Beyond T2 with three-electron density matrices: HAsSe with Se–As–H at 180°, (8e, 7o)

The model geometry is Cs, with these bond lengths in Å: As–Se 2.18; As–H 1.55. Angle: H–As–Se 100°. From there the angle Se–As–H is set to 180°. H is the Coulomb Hamiltonian of 8 electrons in the 7 natural orbitals of a ¹A′ CASSCF/cc-pVDZ solution, with 30 inner orbitals (22 a′, 8 a″) kept full. This finite model is defined by its integrals in double precision, and its lower bounds say nothing about the continuum.

Orbitals (Cs labels; main atomic weights):
1 (a′): mixed; As 4s 52%, Se 4p 14%, H 1s 13%
2 (a′): σ(As–Se, As–H); As 4p 37%, Se 4p 35%
3 (a′): π*(As–Se); As 4p 76%, Se 4p 12%
4 (a″): π(As–Se); Se 4p 64%, As 4p 35%
5 (a′): σ*(As–Se, As–H); Se 4p 35%, H 1s 28%, As 4s 28%
6 (a″): π*(As–Se); As 4p 63%, Se 4p 36%
7 (a′): σ*(As–Se, As–H); As 4p 46%, H 1s 26%

The determinant Φ with occupations |2222000⟩ lies at −4634.4120 hartree. E is H's lowest singlet eigenvalue, in millihartree (mEh) from there, and −E will be called the correlation energy. How much of the gap that the two-electron conditions leave do the four three-electron conditions close, and which of them matter?

Energy bounds are rounded outwards (lower ones down, upper ones up). The gaps and percentages that follow come from the printed numbers, except the last sentence's shares, which are rounded to add up to 100%.

⟨H⟩ is linear in the one- and two-electron density matrices (the moments), so its minimum under conditions that every state obeys is a lower bound, here certified in interval arithmetic. The minimizing moments are called the optimum. With annihilators a, occupations n = a†a and their total N, ⟨B†B⟩ ≥ 0 for any linear combination B of monomials aa (D), a†a† (Q) or a†a (G). For aaa (T1) or a†aa (T2), the three-electron terms cancel in ⟨B†B + BB†⟩ ≥ 0. The moments are spin-invariant, and obey the sum rules ⟨X(N − 8)⟩ = ⟨XS_z⟩ = 0 for X = 1 or a†a.

Full CI (260 ¹A′ functions) gives a state Ψ with the leading weights |2222000⟩ 0.872, |2220020⟩ 0.037, |2202200⟩ 0.029, |2121110⟩ 0.014, |2022200⟩ 0.012, |2112101⟩ 0.0042. Ψ proves E ≤ −78.9877 and is numerically exact, so a lower bound's gap to that is its own slack. With two-electron moments alone:
conditions | E ≥ | gap | gap over −E | seconds
DQG | −91.08 | 12.0923 | 15% | 0.1
DQG+T1 | −85.64 | 6.6523 | 8.4% | 0.3
DQG+T1+T2 | −79.819 | 0.8313 | 1.1% | 1.8

T1 and T2 each ask only that a sum of two squares be positive. With three-electron moments as further unknowns, each square can be held positive alone: ⟨B†B⟩ ≥ 0 for B of type aaa (D3) and a†a†a† (Q3), which add up to T1, and a†aa (E3) and a†a†a (F3), which add up to T2. The sum rules, now also with X = a†a†aa, tie the 56 electron triples to the 28 pairs. The unknowns grow from 365 to 3,903, and the new conditions are matrices of these sizes, by spatial symmetry.
operators | a′ | a″
D3, Q3, spin 1/2 | 60 | 52
D3, Q3, spin 3/2 | 15 | 20
E3, F3, spin 1/2 | 185 | 158
E3, F3, spin 3/2 | 75 | 72

Each line below adds some of them to DQG+T1+T2. An eigenvalue is the least value of a condition's mean square over B with coefficients of norm 1, and the last column has those below −10⁻⁵ of the conditions left out, at the optimum found. That optimum is uncertified. Its three-electron moments do not enter ⟨H⟩ and need not be unique, so one violated inequality can sometimes be mended at no cost, even where the whole condition cannot.
added | E ≥ | gap over −E | share of the DQG+T1+T2 gap closed | seconds | eigenvalues
D3 and Q3 | −79.811 | 1.0% | 1.0% | 37 | E3 −0.0076, F3 −0.0083
E3 | −79.470 | 0.61% | 42% | 40 | Q3 −0.0019, F3 −0.0031
F3 | −79.1044 | 0.15% | 86% | 40 | D3 −0.00041, Q3 −0.00006, E3 −0.0014
E3 and F3 | −79.0372 | 0.063% | 94% | 48 | Q3 −0.00004
all four | −79.0302 | 0.054% | 95% | 48 | –

With D3 and Q3, the optimum violates F3, for example on orbitals 4 [π(As–Se)], 5 [σ*(As–Se, As–H)] and 6 [π*(As–Se)]. Take B₁ = a†₅↑a†₆↑a₄↓, B₂ = a†₄↑a†₅↑a₆↓ and B₃ = a†₄↑a†₆↑a₅↓.
rounded mean of | Ψ | optimum
B₁†B₁ = n₄↓(1−n₅↑)(1−n₆↑) = n₄↓ − n₄↓n₅↑ − n₄↓n₆↑ + n₄↓n₅↑n₆↑ | 0.8782 | 0.8743
B₂†B₂ = (1−n₄↑)(1−n₅↑)n₆↓ | 0.0384 | 0.0387
B₃†B₃ = (1−n₄↑)n₅↓(1−n₆↑) | 0.0008 | 0.0006
B₁†B₂ = (1−n₅↑)a†₄↑a†₄↓a₆↓a₆↑ | −0.1817 | −0.1814
B₁†B₃ = −(1−n₆↑)a†₄↑a†₄↓a₅↓a₅↑ | 0.0243 | 0.0222
B₂†B₃ = −(1−n₄↑)a†₆↑a†₆↓a₅↓a₅↑ | −0.0050 | −0.0032
For B = B₁ + 4B₂ − 5B₃, the last column gives ⟨B†B⟩ = 0.8743 + 16×0.0387 + 25×0.0006 − 8×0.1814 − 10×0.0222 + 40×0.0032 = −0.0367, against 0.0160 in Ψ. T2 lets this pass, because the optimum's ⟨BB†⟩ is about 1.3, which makes up for it. Imposing this 3×3 block alone gains next to nothing.

With E3, the optimum violates F3, for example on orbitals 1 [mixed], 2 [σ(As–Se, As–H)], 3 [π*(As–Se)] and 4 [π(As–Se)]. Take B₁ = a†₁↑a†₄↑a₂↓ and B₂ = a†₂↑a†₃↑a₄↓.
rounded mean of | Ψ | optimum
B₁†B₁ = (1−n₁↑)n₂↓(1−n₄↑) = n₂↓ − n₁↑n₂↓ − n₂↓n₄↑ + n₁↑n₂↓n₄↑ | 0.0004 | 0.0007
B₂†B₂ = (1−n₂↑)(1−n₃↑)n₄↓ | 0.0004 | 0.0004
B₁†B₂ = a†₂↓a₄↑a₁↑a†₂↑a†₃↑a₄↓ = −a†₂↑a†₂↓a†₃↑a₄↓a₄↑a₁↑ | 0.0000 | 0.0010
In the last column the cross term's size exceeds the Cauchy–Schwarz limit √(0.0007×0.0004) = 0.0005. For B = B₁ − B₂, ⟨B†B⟩ = 0.0007 + 0.0004 − 2×0.0010 = −0.0009, against 0.0008 in Ψ. T2 lets this pass, because the optimum's ⟨BB†⟩ is about 0.063, which makes up for it. Imposing this 2×2 block alone gains next to nothing.

With F3, the optimum violates E3, for example on orbitals 4 [π(As–Se)], 6 [π*(As–Se)] and 7 [σ*(As–Se, As–H)]. Take B₁ = a†₄↓a₇↑a₄↑ and B₂ = a†₆↓a₇↑a₆↑.
rounded mean of | Ψ | optimum
B₁†B₁ = n₄↑(1−n₄↓)n₇↑ = n₄↑n₇↑ − n₄↑n₄↓n₇↑ | 0.00121 | 0.00123
B₂†B₂ = n₆↑(1−n₆↓)n₇↑ | 0.00052 | 0.00036
B₁†B₂ = n₇↑a†₄↑a†₆↓a₆↑a₄↓ | −0.00075 | −0.00074
In the last column the cross term's size exceeds the Cauchy–Schwarz limit √(0.00123×0.00036) = 0.00067. For B = B₁ + 2B₂, ⟨B†B⟩ = 0.00123 + 4×0.00036 − 4×0.00074 = −0.00029, against 0.00029 in Ψ. T2 lets this pass, because the optimum's ⟨BB†⟩ is about 0.026, which makes up for it. Imposing this 2×2 block alone gives E ≥ −79.1036, closing 0.7% of the gap of that rung.

The optima can be compared with Ψ. In this selection, n with no arrow counts both spins, and S is an orbital's spin.
rounded mean of | Ψ | all four | DQG+T1+T2 | DQG
n₁ | 1.983 | 1.983 | 1.982 | 1.970
n₂ | 1.942 | 1.942 | 1.940 | 1.938
n₃ | 1.917 | 1.916 | 1.909 | 1.858
n₄ | 1.889 | 1.888 | 1.886 | 1.865
n₅ | 0.127 | 0.127 | 0.135 | 0.181
n₆ | 0.124 | 0.125 | 0.129 | 0.158
n₇ | 0.019 | 0.019 | 0.019 | 0.028
a†₆↑a†₆↓a₄↓a₄↑ | −0.194 | −0.194 | −0.195 | −0.203
a†₅↑a†₅↓a₃↓a₃↑ | −0.169 | −0.169 | −0.172 | −0.223
a†₅↑a†₅↓a₂↓a₂↑ | −0.110 | −0.110 | −0.111 | −0.113
S₄·S₆ | −0.013 | −0.013 | −0.013 | −0.012
S₂·S₅ | −0.009 | −0.009 | −0.009 | −0.008

So −79.0302 ≤ E ≤ −78.9877. The three-electron conditions divide the gap by about 0.8313/0.0425 = 20, for 27 times the run time. What is left is the sum of the certificate's squares in Ψ. In the one found, before rounding, F3 holds 56%, E3 holds 37% and Q3 holds 7%.